Certified correlations of the spin-½ Ising cross-coupled ladder with a field along z

Each cell n ∈ ℤ has spins aₙ and bₙ of length ½ (ħ = 1), and

H = Σₙ [aˣₙaˣₙ₊₁ + bˣₙbˣₙ₊₁ + 2 aˣₙbˣₙ + aˣₙbˣₙ₊₁ + bˣₙaˣₙ₊₁ − 0.5 (aᶻₙ + bᶻₙ)].

Bound the mean of O = aʸₙbʸₙ, averaged over n, in every ground state, and then other correlations.

Bounds are rounded outwards (lower ones down, upper ones up). Widths come from the printed bounds.

The spectrum of O runs from −0.25 to 0.25. A matrix-product state of bond dimension χ = 32 has energy at most U = −0.7211 per cell. A ground state of H is a trial state for H + tΣₙO, so if that operator's energy is at least L(t), then t⟨O⟩ ≥ L(t) − U.

For t = 0.5, that operator is the sum of the translates of

K = aˣ₁aˣ₂ + bˣ₁bˣ₂ + aˣ₁bˣ₁ + aˣ₂bˣ₂ + aˣ₁bˣ₂ + bˣ₁aˣ₂ − 0.25 aᶻ₁ − 0.25 aᶻ₂ − 0.25 bᶻ₁ − 0.25 bᶻ₂ + 0.25 aʸ₁bʸ₁ + 0.25 aʸ₂bʸ₂.

The sectors of K begin at −0.7194 for even parity under Π(−1)^(s − m) and −0.625 for odd. The lowest is a root of 512λ⁴ − 320λ³ − 712λ² − 67λ + 64. So ⟨O⟩ ≥ (−0.720 + 0.7211)/0.5 ≥ 0.002.

For t = −1, take

K = aˣ₁aˣ₂ + bˣ₁bˣ₂ + aˣ₁bˣ₁ + aˣ₂bˣ₂ + aˣ₁bˣ₂ + bˣ₁aˣ₂ − 0.25 aᶻ₁ − 0.25 aᶻ₂ − 0.25 bᶻ₁ − 0.25 bᶻ₂ − 0.5 aʸ₁bʸ₁ − 0.5 aʸ₂bʸ₂.

The sectors of K begin at −0.915 for even parity and −0.655 for odd. The lowest is a root of 64λ⁴ − 16λ³ − 116λ² − 35λ + 8. So ⟨O⟩ ≤ (−0.915 + 0.7211)/(−1) ≤ 0.194.

Averaged over translations, any state's density matrix on the consecutive sites a₁, b₁, a₂, b₂, a₃, b₃, a₄, b₄ (written a₁…b₄) has equal marginals on its first and last six spins. Minimizing the energy over all such matrices, at round values of t picked with hindsight from the optimization below, gives:

t | L(t) | ⟨O⟩
−0.5 | −0.809 | ≤ 0.176
−0.2 | −0.7552 | ≤ 0.171
−0.1 | −0.7390 | ≤ 0.179
0.1 | −0.7095 | ≥ 0.116
0.2 | −0.6966 | ≥ 0.122
0.5 | −0.669 | ≥ 0.104

With t optimized for each side (in places only coarsely), and shown rounded, the interval closes as follows. Each row rests on separate certificates, which are not printed. Widths are fractions of the operator's spectral range.

best cluster tried of each length, by L(0) | L(0) | best t found (lower, upper) | ⟨O⟩ | width | time
a₁…b₂ | −0.758 | 0.74, −1.04 | 0.010 to 0.194 | 37% | 0.03 s
a₁…a₃ | −0.732 | 0.32, −0.498 | 0.065 to 0.179 | 23% | 0.05 s
a₁…b₃ | −0.7297 | 0.329, −0.46 | 0.086 to 0.179 | 19% | 0.09 s
a₁…a₄ | −0.7238 | 0.19, −0.25 | 0.121 to 0.170 | 9.8% | 0.3 s
a₁…b₄ | −0.7237 | 0.19, −0.229 | 0.122 to 0.170 | 9.6% | 6 s

Without any U, a₁…b₄ allows −0.25 to 0.25; with U = −0.62499 (χ = 1), −0.056 to 0.239; with U = −0.717 (χ = 2), 0.105 to 0.182.

The same method bounds other means. The last two columns, from the density matrix that gives L(0) and from the trial state, are uncertified.

operator | spectral range | proved on a₁…b₄ | width | at L(0) | trial state
aˣₙaˣₙ₊₁ | 0.5 | −0.058 to 0.016 | 15% | −0.021 | −0.013
aˣₙbˣₙ | 0.5 | −0.161 to −0.086 | 15% | −0.129 | −0.145
aᶻₙ | 1 | 0.351 to 0.411 | 6.0% | 0.383 | 0.381
aᶻₙbᶻₙ | 0.5 | 0.210 to 0.244 | 6.8% | 0.231 | 0.239
aʸₙbʸₙ | 0.5 | 0.122 to 0.170 | 9.6% | 0.148 | 0.156
bᶻₙaᶻₙ₊₁ | 0.5 | 0.133 to 0.177 | 8.8% | 0.156 | 0.153
bʸₙaʸₙ₊₁ | 0.5 | 0.021 to 0.064 | 8.6% | 0.042 | 0.038
bˣₙaˣₙ₊₂ | 0.5 | −0.028 to 0.058 | 17% | 0.015 | 0.005
bᶻₙaᶻₙ₊₂ | 0.5 | 0.124 to 0.170 | 9.2% | 0.148 | 0.145

The signs of ⟨aˣₙaˣₙ₊₁⟩ and ⟨bˣₙaˣₙ₊₂⟩ stay open.